Three proposed lower bounds for In²¹⁺

In atomic units and in the continuum, 28 electrons around a fixed charge 49 have H = Σ (pᵢ²/2 − 49/rᵢ) + Σ 1/rᵢⱼ, with 378 pairs. E is the lowest energy.
Test these claims.
(a) Bazley's projection gives a pair a repulsion of at least 112/5, from ⟨r₁₂⟩ = 5/112. With 378 pairs added to the bare shells, E ≥ −(2401/2)·(2 + 8/4 + 18/9) + 378·112/5.
(b) 1/rᵢⱼ ≥ 1/(rᵢ + rⱼ) ≥ (1/rᵢ + 1/rⱼ)/4 reduces the nuclear charge by 27/4, and filling shells gives E ≥ −42.25²·(2 + 8/4 + 18/9)/2.
(c) The shells hold 2, 8, 18. Each electron is screened by those in lower shells and by half of the others in its own, so E ≥ −2·48.5²/2 − 8·43.5²/8 − 18·30.5²/18.

Final and intermediate bounds are rounded outwards (lower ones down, upper ones up) unless marked otherwise. The gap comes from the printed bounds.

1. A trial state. For this bound, take the filling 1s² 2p⁶ 2s² 3d¹⁰ 3s² 3p⁶, which needn't be the atom's own. Average over determinants and drop exchange. By Newton's theorem each pair repels by at most ⟨1/r⟩ of its later member, so each subshell sees a point charge Z* and can be hydrogenic. Within a nodeless one there is a further factor 1 − C(4n, 2n)/16ⁿ, at most 5/8 for 1s, 0.73 for 2p and 0.78 for 3d. Some combination of hydrogenic 2p and 3p is orthogonal to the 2p already chosen, and serves as 3p with energy at most −Z*²/18; likewise for 2s and 3s.
1s²: Z* = 49 − 5/16 = 48.6875, energy −2·48.6875²/2 ≤ −2370
2p⁶: Z* = 49 − 2 − 2.5·0.73 = 45.175, energy −6·45.175²/8 ≤ −1530
2s²: Z* = 49 − 8 − 0.5 = 40.5, energy −2·40.5²/8 ≤ −410
3d¹⁰: Z* = 49 − 10 − 4.5·0.78 = 35.49, energy −10·35.49²/18 ≤ −699
3s²: Z* = 49 − 20 − 0.5 = 28.5, energy −2·28.5²/18 ≤ −90
3p⁶: Z* = 49 − 22 − 2.5 = 24.5, energy −6·24.5²/18 ≤ −200
The sum gives E ≤ −5299.

2. A bound that holds. Without repulsion the levels −2401/(2n²) fill as 2, 8, 18, so E ≥ −(2401/2)·(2 + 8/4 + 18/9) = −7203.

3. The claims.
(a) comes to 1264 (rounded down), and is false: the trial state lies at least 6563 below it. The projection only counts pairs with both electrons in 1s, and at most one of the 378 is there.
(b) comes to about −5355, which the bounds here don't decide, though a numerical estimate of E, −5552 (uncertified), is below it. The argument fails. The second inequality is reversed: at the radii 1/49 and 9/49 its sides are 4.90 and 13.6.
(c) comes to −5175 (rounded down), and is false: the trial state lies at least 124 below it. Newton's theorem makes that the most screening, not the least, so the number is an upper bound.

Result: −7203 ≤ E ≤ −5299. The gap is 35.9% of the trial state's total binding, 5299.